3-state Potts model on the diamond lattice, with J₁, J₃ and J₄

The infinite diamond lattice has sites (0,0,0), (1,1,1), repeated with periods (2,2,0), (2,0,2) and (0,2,2), with metric R² = x² + y² + z². Each site has one of 3 colours s, and H = Σ J δ(sᵢ, sⱼ), counting each pair once, with couplings labelled by symmetry class.

class | R² | example | pairs per site
1 | 3 | (0,0,0) to (1,1,1) | 2
3 | 11 | (0,0,0) to (−3,1,1) | 6
4 | 16 | (0,0,0) to (4,0,0) | 3

Bound the ground-state energy per site, E₀, for (J₁, J₃, J₄) = (3, −1, −1), (−4, 1, 1), (−4, 1, −1), (1, 1, 1), (−8, 3, 2) and (3, 1, 1).

With spatial averages P = ⟨δ(sᵢ, sⱼ)⟩, the energy per site is E = 2J₁P₁ + 6J₃P₃ + 3J₄P₄. An inequality that holds in every state of a small cluster can be averaged over all the cluster's symmetry images. That makes it a linear constraint on these moments in any configuration, periodic or not. Below, a, b, c, … are the values on a cluster's sites, in order, and brackets give the classes of their pairs. Each step adds a constraint that the last optimum violates, and minimizes E again. The steps were picked from a wider search, with the final certificate known.

For (3, −1, −1), E = 6P₁ − 6P₃ − 3P₄. Term by term, E ≥ −9 at the moments (P₁, P₃, P₄) = (0, 1, 1).
On the triangle a (0,0,0), b (4,0,0), c (1,1,1) [ac in class 1; bc in 3; ab in 4], weights 1, −1, 1 give ⟨Σ N²⟩ = 3 + 2P₁ − 2P₃ − 2P₄ ≥ 1, or L₁ = 1 + P₁ − P₃ − P₄ ≥ 0. Here N is the total weight of the sites of one colour, and 3 integers with a given sum have the least Σ N² when as equal as possible. It was −1 at the last optimum; now linear programming gives E ≥ −6 at (0, 1, 0).
On the tetrahedron a (0,0,0), b (2,2,0), c (3,−1,1), d (1,1,1) [ad, bd in 1; ab, cd in a further class 2, with R² = 8; ac, bc in 3], weights 1, 1, −1, 1 give ⟨Σ N²⟩ = 4 + 4P₁ − 4P₃ ≥ 1+1, or L₂ = 1 + 2P₁ − 2P₃ ≥ 0. It was −1; now E ≥ −9/2 at (0, 1/2, 1/2).
On a (1,−1,−1), b (0,0,0), c (4,0,0), d (2,2,0), e (3,−1,1), f (1,1,1) [ab, bf, ce, df in 1; ae, af, bd, cd, ef in 2; ac, ad, be, cf, de in 3; bc in 4], weights 1, 2, −1, 1, −1, 2 give ⟨Σ N²⟩ = 12 + 18P₁ − 10P₃ − 4P₄ ≥ 4+1+1, or L₃ = 3 + 9P₁ − 5P₃ − 2P₄ ≥ 0. It was −1/2, but (1/8, 5/8, 1/2) still reaches −9/2.
On a (1,−1,−1), b (3,1,−1), c (0,0,0), d (4,0,0), e (2,2,0), f (1,1,1) [ac, bd, be, cf, ef in 1; ab, af, bf, ce, de in 2; ad, ae, bc, df in 3; cd in 4], weights −1, 1, −1, 2, 1, −1 give ⟨Σ N²⟩ = 9 + 8P₁ − 12P₃ − 4P₄ ≥ 1, or L₄ = 2 + 2P₁ − 3P₃ − P₄ ≥ 0. It was −1/8; now E ≥ −48/11 at (1/11, 6/11, 6/11).
On a (2,0,−2), b (2,−2,0), c (0,0,0), d (4,0,0), e (2,2,0), f (1,1,1), g (2,0,2) [cf, ef, fg in 1; ab, ac, ad, ae, bc, bd, bg, ce, cg, de, dg, eg in 2; af, bf, df in 3; ag, be, cd in 4], weights −1, −1, 1, −1, 1, 2, 1 give ⟨Σ N²⟩ = 10 + 12P₁ − 12P₃ − 6P₄ ≥ 1+1, or L₅ = 4 + 6P₁ − 6P₃ − 3P₄ ≥ 0. It was −4/11; now E ≥ −4 at (0, 1/3, 2/3).
The certificate is E + 4 = L₅, in which no term is negative. From above, a search of periodic cells suggests colour 1 where z ≡ 0 mod 3; colour 2 for 1; otherwise colour 3 (6-site cell). Per cell 0 of 12, 12 of 36 and 12 of 18 pairs are alike, which matches the optimum, so E₀ = −4.
Relative to the ordering energy (a uniformly random configuration’s energy minus this one’s), −1 + 4 = 3, the gap went 167%, 67%, 17%, 17%, 12%, 0, and dropping one constraint reopens it to 12% (L₅). The simpler choice of colour 1 where x ≡ 0 mod 2; otherwise colour 2 (2-site cell) has moments (0, 0, 1), so the certificate's nonzero term is L₅ = 1, and it lies 1 above the lower bound.

For (−4, 1, 1), E = −8P₁ + 6P₃ + 3P₄. With L₁ to L₅, E ≥ −8 at (1, 0, 0).
On the sites of L₂, weights 1, 1, 1, −1 give ⟨Σ N²⟩ = 4 − 4P₁ + 4P₃ ≥ 1+1, or L₆ = 1 − 2P₁ + 2P₃ ≥ 0. It was −1; now E ≥ −5 at (1, 1/2, 0).
On the sites of L₁, weights 1, 1, −1 give ⟨Σ N²⟩ = 3 − 2P₁ − 2P₃ + 2P₄ ≥ 1, or L₇ = 1 − P₁ − P₃ + P₄ ≥ 0. It was −1/2; now E ≥ −9/2 at (3/4, 1/4, 0).
The certificate is E + 9/2 = (7/2)L₆ + L₇ + 2P₄. Take colour 1 where x + y − z ≡ 0, 1 mod 8; otherwise colour 2 (4-site cell). Per cell 6 of 8, 6 of 24 and 0 of 12 pairs are alike, which matches the optimum, so E₀ = −9/2.
Relative to the ordering energy, 1/3 + 9/2 = 29/6, the gap went 72%, 10%, 0, and dropping one constraint reopens it to 72% (L₆) or 10% (L₇). For general couplings the multipliers are (3J₃ − J₁)/2 on L₆, −J₁ − 3J₃ on L₇ and J₁ + 3J₃ + 3J₄ on P₄. Varying J₄ alone, the proof holds for J₄ ≥ 1/3.

For (−4, 1, −1), E = −8P₁ + 6P₃ − 3P₄. With L₁ to L₇, E ≥ −8 at (1, 1/2, 1).
On the sites of L₁, weights −1, 1, 1 give ⟨Σ N²⟩ = 3 − 2P₁ + 2P₃ − 2P₄ ≥ 1, or L₈ = 1 − P₁ + P₃ − P₄ ≥ 0. It was −1/2; now E ≥ −13/2 at (1, 1/2, 1/2).
On the tetrahedron a (2,2,0), b (1,1,1), c (0,0,0), d (−1,1,−1) [ab, bc, cd in 1; da in 3], one of a = b, b = c, c = d, d ≠ a must fail. Their failure rates obey 3(1 − P₁) + (P₃) ≥ 1, or L₉ = 2 − 3P₁ + P₃ ≥ 0. It was −1/2; now E ≥ −6 at (3/4, 1/4, 1/2).
On a (0,0,0), b (4,0,0), c (2,2,0), d (3,−1,1), e (1,1,1) [ae, bd, ce in 1; ac, bc, de in 2; ad, be, cd in 3; ab in 4], weights 2, −1, 2, 1, −2 give ⟨Σ N²⟩ = 14 − 18P₁ + 12P₃ − 4P₄ ≥ 1+1, or L₁₀ = 6 − 9P₁ + 6P₃ − 2P₄ ≥ 0. It was −1/4; now E ≥ −35/6 at (2/3, 1/6, 1/2).
On a (−1,1,−1), b (0,0,0), c (−2,2,0), d (2,2,0), e (−1,−1,1), f (1,1,1), g (−1,3,1), k (−2,0,2), l (2,0,2), m (0,2,2), o (−1,1,3), with [ab] for δ(a, b), add these lines, whose means follow the arrows:
  −2([ab] + [be] + [bf] + [fm] + [gm] + [mo]) − 3([ac] + [cg] + [ek] + [ko]) − 4([df] + [fl]) → −32P₁
  2([ad] + [am] + [bg] + [bo] + [cf] + [dg] + [el] + [em] + [fk] + [lo]) + [ak] + [ce] + [co] + [gk] → 24P₃
  −2([ao] + [eg]) − 4([cd] + [kl]) → −12P₄
  2[dl] + [ae] + [bd] + [bl] + [dm] + [go] + [lm] − ([af] + [ef] + [fg] + [fo]) − 2([bm] + [ck]) → 0, in class 2
Over 3¹¹ states the least sum is −20, so L₁₁ = 5 − 8P₁ + 6P₃ − 3P₄ ≥ 0. It was −5/6; now E ≥ −5 at (1, 1, 1).
The certificate is E + 5 = L₁₁. Take colour 1 everywhere. Per cell 4 of 4, 12 of 12 and 6 of 6 pairs are alike, which matches the optimum, so E₀ = −5.
Relative to the ordering energy, −5/3 + 5 = 10/3, the gap went 90%, 45%, 30%, 25%, 0, and dropping one constraint reopens it to 25% (L₁₁).

For (1, 1, 1), E = 2P₁ + 6P₃ + 3P₄. With L₁ to L₁₁, E ≥ 0 at (0, 0, 0).
On a (0,0,0), b (4,0,0), c (2,2,0), d (1,1,1), e (5,1,1), add:
  2[be] + [ad] + [cd] → 4P₁
  2([bd] + [ce]) → 4P₃
  2[de] + [ab] → 3P₄
  [bc] − [ac] → 0, in class 2
Over 3⁵ states the least sum is 1, so L₁₂ = −1 + 4P₁ + 4P₃ + 3P₄ ≥ 0. It was −1; now E ≥ 1/2 at (1/4, 0, 0).
On a (1,1,−3), b (0,0,0), c (4,0,0), d (2,2,0), e (0,4,0), f (3,−1,1), g (1,1,1), k (−1,3,1), l (3,3,1), add:
  2([bg] + [dl]) + [cf] + [ek] → 6P₁
  6([ab] + [ad]) + 3([bf] + [bk] + [cl] + [el]) + 2([df] + [dk]) + [cg] + [eg] → 30P₃
  3([bc] + [be]) + 2([ag] + [fl] + [kl]) → 12P₄
  2[bd] − ([cd] + [de]) → 0, in class 2
  2[bl] − ([ac] + [ae]) → 0, in a further class 5, with R² = 19
  [af] + [ak] − 2[al] → 0, in a further class 6, with R² = 24
Over 3⁹ states the least sum is 4, so L₁₃ = −2 + 3P₁ + 15P₃ + 6P₄ ≥ 0. It was −5/4; now E ≥ 11/12 at (7/48, 5/48, 0).
On a (2,0,−2), b (1,−1,−1), c (2,−2,0), d (0,0,0), e (4,0,0), f (2,2,0), g (1,−3,1), k (−1,−1,1), l (3,−1,1), m (1,1,1), o (2,0,2), p (1,−1,3), add:
  2([ab] + [bc] + [bd] + [cg] + [cl] + [dk] + [dm] + [el] + [fm] + [lo] + [mo] + [op]) → 24P₁
  5([al] + [am] + [be] + [bf] + [ck] + [cp] + [dg] + [dp] + [em] + [fl] + [go] + [ko]) + 2([bo] + [cm] + [dl]) → 66P₃
  5([ao] + [bp] + [cf] + [de] + [gm] + [kl]) → 30P₄
  2([bl] + [bm] + [cd] + [co] + [do] + [lm]) − ([ac] + [ad] + [bg] + [bk] + [ce] + [df] + [eo] + [fo] + [gl] + [km] + [lp] + [mp]) → 0, in class 2
Over 3¹² states the least sum is 12, so L₁₄ = −2 + 4P₁ + 11P₃ + 5P₄ ≥ 0. It was −13/48; now E ≥ 28/27 at (8/27, 2/27, 0).
On a cluster of 8 sites, optimized weights (not listed), checked on all 3⁸ states, give L₁₅ = −3 + 5P₁ + 17P₃ + 10P₄ ≥ 0. It was −7/27; now E ≥ 77/72 at (19/72, 1/24, 7/72).
The certificate is E − 77/72 = (1/72)L₁₃ + (1/3)L₁₄ + (1/8)L₁₅. Take colour 1 at (−1,3,1), (1,−1,3), (−1,1,3), (1,1,5); colour 2 at (0,0,0), (1,1,1), (3,3,1), (3,1,3), (1,3,3); otherwise colour 3, with periods (4,4,0), (4,0,4), (0,4,4) (16-site cell). Per cell 4 of 32, 0 of 96 and 18 of 48 pairs are alike, and the moments are (1/8, 0, 3/8), so 77/72 ≤ E₀ ≤ 11/8. The gap, (1/72)·(5/8) + (1/3)·(3/8) + (1/8)·(11/8) = 11/36, comes from L₁₃ = 5/8, L₁₄ = 3/8 and L₁₅ = 11/8. The search did not close it.
Relative to the ordering energy, 11/3 − 11/8 = 55/24, the gap went 60%, 38%, 20%, 15%, 13%, and dropping one constraint widens it to 18% (L₁₄) or 15% (L₁₅). Dropping another loses only 0.12% (L₁₃) of that energy. The simpler choice of colour 1 where x + y − z ≡ 1 mod 8; colour 2 for 5; otherwise colour 3 (4-site cell) has moments (0, 0, 1/2), so the certificate's nonzero terms are L₁₃ = 1, L₁₄ = 1/2 and L₁₅ = 2, and it lies (1/72)·1 + (1/3)·(1/2) + (1/8)·2 = 31/72 above the lower bound.

For (−8, 3, 2), E = −16P₁ + 18P₃ + 6P₄. With L₁ to L₁₅, E ≥ −143/18 at (19/36, 1/36, 0).
On a (3,1,−1), b (2,−2,0), c (0,0,0), d (−1,−1,1), e (2,0,2), add:
  −3[cd] → −3P₁
  3([bd] + [de]) + 2([ab] + [ac] + [ae]) → 12P₃
  2[be] − ([bc] + [ce]) → 0, in class 2
Over 3⁵ states the least sum is −1, so L₁₆ = 1 − 3P₁ + 12P₃ ≥ 0. It was −1/4; now E ≥ −71/9 at (5/9, 1/18, 0).
On a (2,0,−2), b (1,−1,−1), c (3,1,−1), d (2,−2,0), e (0,0,0), f (4,0,0), g (2,2,0), k (3,−1,1), l (1,1,1), m (0,−2,2), o (2,0,2), add:
  −3([ab] + [ac] + [cf] + [cg] + [fk] + [gl]) − 9([bd] + [be] + [dk] + [el] + [ko] + [lo]) → −72P₁
  12([bm] + [km] + [lm]) + 9([cd] + [ce] + [co]) + 5([bo] + [dl] + [ek]) + 3([ak] + [al] + [bf] + [bg] + [fl] + [gk]) → 96P₃
  3([ao] + [dg] + [ef]) → 9P₄
  3([ad] + [ae] + [af] + [ag] + [de] + [df] + [do] + [eg] + [eo] + [fg] + [fo] + [go]) − 6([bc] + [ck] + [cl] + [dm] + [em] + [mo]) → 0, in class 2
Over 3¹¹ states the least sum is −33, so L₁₇ = 11 − 24P₁ + 32P₃ + 3P₄ ≥ 0. It was −5/9; now E ≥ −31/4 at (5/8, 1/8, 0).
The certificate is E + 31/4 = 5L₆ + (1/4)L₁₇ + (21/4)P₄. Take colour 1 at (0,0,0), (1,1,1); colour 2 at (0,2,2), (1,3,3); otherwise colour 3, with periods (2,0,2), (2,4,−2), (−2,4,2) (8-site cell). Per cell 10 of 16, 6 of 48 and 0 of 24 pairs are alike, which matches the optimum, so E₀ = −31/4.
Relative to the ordering energy, 8/3 + 31/4 = 125/12, the gap went 1.9%, 1.3%, 0, and dropping one constraint reopens it to 2.7% (L₆) or 1.3% (L₁₇). As P₁ = 5/8 − 2L₆ + (1/8)L₁₇ − (3/8)P₄, any configuration within ε of E₀ has 5/8 − (2/5)ε ≤ P₁ ≤ 5/8 + (1/2)ε.

For (3, 1, 1), E = 6P₁ + 6P₃ + 3P₄. With L₁ to L₁₇, E ≥ 15/13 at (0, 1/13, 3/13).
On a (2,0,−2), b (−1,1,−1), c (3,1,−1), d (2,−2,0), e (0,0,0), f (4,0,0), g (2,2,0), k (−1,−1,1), l (3,−1,1), m (2,0,2), add:
  14([be] + [ek]) + 12([ac] + [cg] + [dl] + [lm]) + 4([cf] + [fl]) → 84P₁
  14([ab] + [bg] + [dk] + [km]) + 12([al] + [cd] + [cm] + [gl]) + 8([ce] + [el]) → 120P₃
  14([bc] + [kl]) + 12([am] + [dg]) + 4[ef] → 56P₄
  14[cl] + [ae] + [de] + [eg] + [em] − ([af] + [df] + [fg] + [fm]) − 14[bk] → 0, in class 2
Over 3¹⁰ states the least sum is 28, so L₁₈ = −7 + 21P₁ + 30P₃ + 14P₄ ≥ 0. It was −19/13; now E ≥ 24/17 at (0, 7/34, 1/17).
On the sites of L₁₁, add:
  2([ac] + [cg] + [df] + [ek] + [fl] + [ko]) + [ab] + [be] + [bf] + [fm] + [gm] + [mo] → 18P₁
  2([ad] + [ak] + [ce] + [co] + [dg] + [el] + [gk] + [lo]) → 16P₃
  2([ao] + [cd] + [eg] + [kl]) → 8P₄
  2[ck] − 2[dl] → 0, in class 2
Over 3¹¹ states the least sum is 4, so L₁₉ = −2 + 9P₁ + 8P₃ + 4P₄ ≥ 0. It was −2/17; now E ≥ 78/53 at (2/53, 21/106, 1/53).
On a cluster of 12 sites, optimized weights (not listed), checked on all 3¹² states, give L₂₀ = −41 + 126P₁ + 164P₃ + 83P₄ ≥ 0. It was −116/53; now E ≥ 142/95 at (2/285, 7/190, 39/95).
The certificate is E − 142/95 = (1/95)L₁₈ + (47/95)L₁₉ + (1/95)L₂₀. Take colour 1 where x + y − z ≡ 1 mod 8; colour 2 for 5; otherwise colour 3 (4-site cell). Per cell 0 of 8, 0 of 24 and 6 of 12 pairs are alike, and the moments are (0, 0, 1/2), so 142/95 ≤ E₀ ≤ 3/2. The gap, (1/95)·(1/2) = 1/190, comes from L₂₀ = 1/2. The search did not close it.
Relative to the ordering energy, 5 − 3/2 = 7/2, the gap went 9.9%, 2.5%, 0.81%, 0.15%, and dropping one constraint widens it to 0.18% (L₁₈), 0.44% (L₁₉) or 0.81% (L₂₀). The simpler choice of colour 1 where x ≡ 0 mod 2; otherwise colour 2 (2-site cell) has moments (0, 0, 1), so the certificate's nonzero terms are L₁₈ = 7, L₁₉ = 2 and L₂₀ = 42, and it lies (1/95)·7 + (47/95)·2 + (1/95)·42 = 143/95 above the lower bound.

The searches whose results were kept took 2 s.